Bounds from concavity in the site-dependent Hubbard model on a chain with triangles and five sites per cell at n = 1

Spin-½ electrons move on an infinite one-dimensional lattice with sites A, B, C, D and E in each cell. Each cell's bonds, with the far end's cell offset in brackets, are of four types:
  α: A–C, A–D
  β: B–C, C–E, B–D(1), E–D(1)
  γ: B–E
  δ: C–D
Coordination numbers are 2 for A, 3 for B and E, and 4 for C and D.

  H = −Σ_bonds t T_ij + Σ_sites U d_i,

with T_ij = Σ_σ (c†_iσ c_jσ + h.c.), n_i = n_i↑ + n_i↓ and d_i = n_i↑ n_i↓. Here t = 1; U = 0 on A; U = 12 on B, C, D and E. There is n = 1 electron per site, and e is the ground-state energy per site. Let x = 12 be the value of U where it is not zero. What do energy bounds at other values of x prove about w = ⟨∂H/∂x⟩ per site, in any ground state at x = 12?

Bounds on e and w are rounded outwards (lower ones down, upper ones up). Gaps come from the printed numbers.

Here w = 0.4⟨d_i on B and E⟩ + 0.4⟨d_i on C and D⟩, averaged over equivalent terms. The ground state at x = 12 is a trial state at any other x, so e(x) ≤ e(12) + (x − 12)w. A lower bound at a larger x therefore limits w from below, and one at a smaller x from above.

Lower bounds come from Anderson's argument. In a symmetry-averaged state equivalent terms have equal means, so one cell of H − μ Σ n_i has the same mean as any cluster operator h with the same total coefficient for each type of term. That mean is at least the lowest level of h over all particle numbers, or the sum of these if several clusters share h. The equivalent sites are B ~ E and C ~ D. The coefficients are optimized on the sites A0 B0 C0 D0 (I) and B0 C0 E0 D1 (II), and then on A0 B0 C0 D0 E0 A1 C1 D1, there with T_ij and S_i·S_j allowed on further pairs (S_i the spin at i), in 4 s a point. Sites are named by position, so B1 is site B of cell 1. Upper bounds are from matrix-product states of bond dimension up to 56. The gap between the two is given relative to the energy that the upper bound gains over uncorrelated sites, filled at random so as to minimize just the on-site terms. These have energy 0.

At x = 12, with sites numbered from 1 as listed, the coefficients on four sites, at μ = 2.47, round to
  h on I = −1.01 T_13 − 0.99 T_14 − 0.16 T_23 − T_34 + 0.48 d_2 + 7.03 d_3 + 6.27 d_4 − 2.47 n_1 − 0.13 n_2 − 1.17 n_3 − 1.01 n_4.
  h on II = −3.84(T_12 + T_14 + T_23 + T_34)/4 − T_13 + 23.52(d_1 + d_3)/2 + 10.7(d_2 + d_4)/2 − 4.81(n_1 + n_3)/2 − 2.76(n_2 + n_4)/2.
With 0, 1, 2, … electrons the lowest levels are about 0.00, −3.71, −7.15, −7.72, −7.936, −7.935, −7.57, −2.39, 4.22 on I; 0.00, −4.56, −7.84, −8.745, −8.748, −5.00, −0.36, 8.72, 19.08 on II. The proved minima give e ≥ [−7.9358 − 8.7480 + 2.47 × 5]/5 ≥ −0.8668. A separate certificate, not shown, has less rounded coefficients, and its own minima over all particle numbers give −0.8662.

At x = 24, the coefficients on four sites, at μ = 2.64, round to
  h on I = −T_13 − T_14 − 0.04 T_23 − T_34 + 0.2 d_2 + 12.82 d_3 + 12.56 d_4 − 2.64 n_1 − 0.05 n_2 − 1.18 n_3 − 1.13 n_4.
  h on II = −3.96(T_12 + T_14 + T_23 + T_34)/4 − T_13 + 47.8(d_1 + d_3)/2 + 22.62(d_2 + d_4)/2 − 5.23(n_1 + n_3)/2 − 2.97(n_2 + n_4)/2.
The levels are about 0.00, −3.83, −7.35, −7.97, −8.034, −8.042, −7.89, 3.04, 15.58 on I; 0.00, −4.80, −8.00, −8.885, −8.883, 0.81, 11.02, 31.73, 54.02 on II. The proved minima give e ≥ [−8.0422 − 8.8847 + 2.64 × 5]/5 ≥ −0.7454. A separate certificate with less rounded coefficients gives −0.7442.

The table's other lower bounds, including all those on 8 sites, come from separate certificates that are not shown. Unless stated otherwise, what follows uses the better lower bound in each row.
x | lower bound, 4 sites | lower bound, 8 sites | upper bound | gap
0 | −1.4945 | −1.4102 | – | –
3 | −1.1910 | −1.0894 | – | –
6 | −1.0259 | −0.9233 | −0.8947 | 3.2%
9 | −0.9296 | −0.8314 | – | –
12 | −0.8662 | −0.7748 | −0.7489 | 3.5%
18 | −0.7889 | −0.7097 | – | –
24 | −0.7442 | −0.6737 | −0.6529 | 3.2%
36 | −0.6949 | −0.6353 | – | –
48 | −0.6686 | −0.6151 | – | –

The chords from x = 12 are:
  to 0: w ≤ (−0.7489 + 1.4102)/12 ≤ 0.056
  to 3: w ≤ (−0.7489 + 1.0894)/9 ≤ 0.038
  to 6: w ≤ (−0.7489 + 0.9233)/6 ≤ 0.030
  to 9: w ≤ (−0.7489 + 0.8314)/3 ≤ 0.028
  to 18: w ≥ (−0.7097 + 0.7489)/6 ≥ 0.006
  to 24: w ≥ (−0.6737 + 0.7489)/12 ≥ 0.006
  to 36: w ≥ (−0.6353 + 0.7489)/24 ≥ 0.004
  to 48: w ≥ (−0.6151 + 0.7489)/36 ≥ 0.003
So 0.006 ≤ w ≤ 0.028, from x = 18 and 9. The trial state has 0.015 (uncertified). With four sites the range is 0.002 to 0.047.

At x = 6 the best chords go to 9 and 3: w ≥ (−0.8314 + 0.8947)/3 ≥ 0.021 and w ≤ (−0.8947 + 1.0894)/3 ≤ 0.065, against 0.040 in the trial state.
At x = 24 the best chords go to 48 and 18: w ≥ (−0.6151 + 0.6529)/24 ≥ 0.001 and w ≤ (−0.6529 + 0.7097)/6 ≤ 0.010, against 0.004 in the trial state.
Thus w falls by at least 0.011 from x = 6 to 24. Concavity also fills in the table: e(15) is at least the average of −0.7748 and −0.7097, so at least −0.7423, and at most −0.7489 + 3 × (0.028) ≤ −0.6649.